Ground-state bootstrap of a loop of three Josephson junctions

Superconducting islands 1 and 2 and the ground, 0, are joined by the junctions 1–0, 1–2 (flux phase π) and 2–0. A junction of the default area, 1, has capacitance C and Josephson energy 2, in units of e²/2C. A further capacitance 0.5C joins 1–2. H = 4nᵀc⁻¹n + V, where c is the capacitance matrix in units of C, nⱼ = −i ∂/∂φⱼ counts Cooper pairs, with no cut-off, and
  V = −2 cos φ₁ − 2 cos φ₂ + 2 cos(φ₁ − φ₂).
Bound the ground energy E₀ on both sides.

Bounds, including derived ones, are rounded outwards (lower ones down, upper ones up). Gaps and growth factors come from the printed numbers.

Here c = [2.5, −1.5; −1.5, 2.5], so the charging energy is 2.5n₁² + 3n₁n₂ + 2.5n₂². The ground state is invariant under (φ₁, φ₂) → (−φ₁, −φ₂) and (φ₁, φ₂) → (φ₂, φ₁). For an angle θ, write i[H, θ] = 2κm with [θ, m] = i, and V′ = i[m, V]. The stationarity of m sin tθ is the recursion 2κt⟨m cos tθ m⟩ = ⟨V′ sin tθ⟩ − ½κt³⟨cos tθ⟩. For instance, at t = 1:
  θ = φ₁: κ = 2.5, m = n₁ + 0.6n₂, V′ = 2 sin φ₁ + 1.2 sin φ₂ − 0.8 sin(φ₁ − φ₂)
    ⟨m cos θ m⟩ = 0.2 − 0.25⟨cos φ₁⟩ − 0.08⟨cos φ₂⟩ − 0.2⟨cos 2φ₁⟩ − 0.12⟨cos(φ₁ + φ₂)⟩ + 0.12⟨cos(φ₁ − φ₂)⟩ + 0.08⟨cos(2φ₁ − φ₂)⟩
  θ = φ₁ − φ₂: κ = 2, m = 0.5n₁ − 0.5n₂, V′ = sin φ₁ − sin φ₂ − 2 sin(φ₁ − φ₂)
    ⟨m cos θ m⟩ = −0.25 + 0.125⟨cos φ₁⟩ + 0.125⟨cos φ₂⟩ − 0.25⟨cos(φ₁ − φ₂)⟩ − 0.125⟨cos(2φ₁ − φ₂)⟩ − 0.125⟨cos(φ₁ − 2φ₂)⟩ + 0.25⟨cos(2φ₁ − 2φ₂)⟩

For a real periodic F, H is the local energy ε = (H exp F)/exp F plus a positive form in the operators ∂ⱼ − ∂ⱼF. Take
  F = 0.44 cos φ₁ + 0.44 cos φ₂ − 0.48 cos(φ₁ − φ₂)
  ∂₁F = −0.44 sin φ₁ + 0.48 sin(φ₁ − φ₂)
  ∂₂F = −0.44 sin φ₂ − 0.48 sin(φ₁ − φ₂)
  ε = −0.7144 − 0.6888 cos φ₁ − 0.6888 cos φ₂ + 0.242 cos 2φ₁ + 0.2904 cos(φ₁ + φ₂) + 0.7496 cos(φ₁ − φ₂) + 0.242 cos 2φ₂ − 0.2112 cos(2φ₁ − φ₂) − 0.2112 cos(φ₁ − 2φ₂) + 0.2304 cos(2φ₁ − 2φ₂)
A sum of squares proves ε ≥ −1.44, so E₀ ≥ −1.44. With more harmonics,
  F = 0.48 cos φ₁ + 0.48 cos φ₂ − 0.02 cos 2φ₁ − 0.02 cos(φ₁ + φ₂) − 0.48 cos(φ₁ − φ₂) − 0.02 cos 2φ₂
  ε = −0.812 − 0.4832 cos φ₁ − 0.4832 cos φ₂ + 0.088 cos 2φ₁ + 0.1472 cos(φ₁ + φ₂) + 0.688 cos(φ₁ − φ₂) + 0.088 cos 2φ₂ − 0.048 cos 3φ₁ − 0.0672 cos(2φ₁ + φ₂) − 0.2016 cos(2φ₁ − φ₂) − 0.0672 cos(φ₁ + 2φ₂) − 0.2016 cos(φ₁ − 2φ₂) − 0.048 cos 3φ₂ + 0.002 cos 4φ₁ + 0.0032 cos(3φ₁ + φ₂) + 0.0192 cos(3φ₁ − φ₂) + 0.004 cos(2φ₁ + 2φ₂) + 0.228 cos(2φ₁ − 2φ₂) + 0.0032 cos(φ₁ + 3φ₂) + 0.0192 cos(φ₁ − 3φ₂) + 0.002 cos 4φ₂
Now ε ≥ −1.36, so E₀ ≥ −1.36.

At level L, an operator O combines products of up to L of V's exponentials, and of up to L − 1 with one nⱼ. Every state has ⟨O†O⟩ ≥ 0, and the ground state is stationary and has ⟨O†[H, O]⟩ ≥ 0 too. The least and greatest ⟨H⟩ that they allow bound E₀, by exactly checked semidefinite duals. The gap is from the lower bound to the best trial energy, relative to the energy gained from V, −E₀ ≈ 1.20.

L | operators | lower, from ⟨O†O⟩ alone | lower | upper | gap | seconds
1 | 9 | −1.58 | −1.34 | none | 0.11 | 0.09
2 | 33 | −1.217 | −1.2058 | −0.30 | 0.0010 | 0.1
3 | 75 | −1.20518 | −1.2045609 | −0.49 | 2.1×10⁻⁶ | 1

Trial states give E₀ ≤ −0.84 (a product state) and E₀ ≤ −1.2045584 (all |nⱼ| ≤ 15). The bootstrap's upper bound can't pass about −0.81, the ground energy with n shifted by (1/3, 1/3), whose commutators are the same. With constraints left out at level 2:

restriction | lower | distance from the best trial energy grows by
no exponential multiplies an nⱼ | −1.224 | ×16
only multiples of one term's angle | −1.2071 | ×2.0
⟨O†[H, O]⟩ ≥ 0 only at level 1, stationarity kept | −1.216 | ×9.2
no new operator uses φ₁ or φ₂ | −1.263 | ×47
no new operator uses φ₁ − φ₂ | −1.229 | ×20

The constraints bound other means too. The last two columns are uncertified.

mean of | certified at level 2, with ⟨H⟩ ≤ the trial energy | an optimum of ⟨O†O⟩ ≥ 0 at level 1 | product state
cos φ₁ | [0.246, 0.264] | 0.32 | 0.40
cos(φ₁ − φ₂) | [−0.375, −0.339] | −0.40 | 0.16
n₁² | [0.163, 0.176] | 0.16 | 0.088
n₁n₂ | [−0.115, −0.097] | −0.091 | 0 within 10⁻⁴

O = −0.7 sin φ₁ + 0.7 sin φ₂ − sin(φ₁ − φ₂) has zero mean, ⟨O[H, O]⟩ ≤ 2.638 and ⟨O²⟩ ≥ 1.734, so E₁ − E₀ ≤ 1.522 (diagonalization gives 1.401). With a flux phase of 0 on junction 1–2 instead, level 2 and a trial state put E₀ in [−2.6077, −2.5995], lower by at least 1.39. With a flux phase of π/2 on junction 1–2 instead, level 2 and a trial state put E₀ in [−2.0913, −2.0864], lower by at least 0.881. The harmonic approximation min V + ½Σω, with min V ≈ −3 and ω ≈ 2.45, 2.83, gives −0.36, which is provably too high.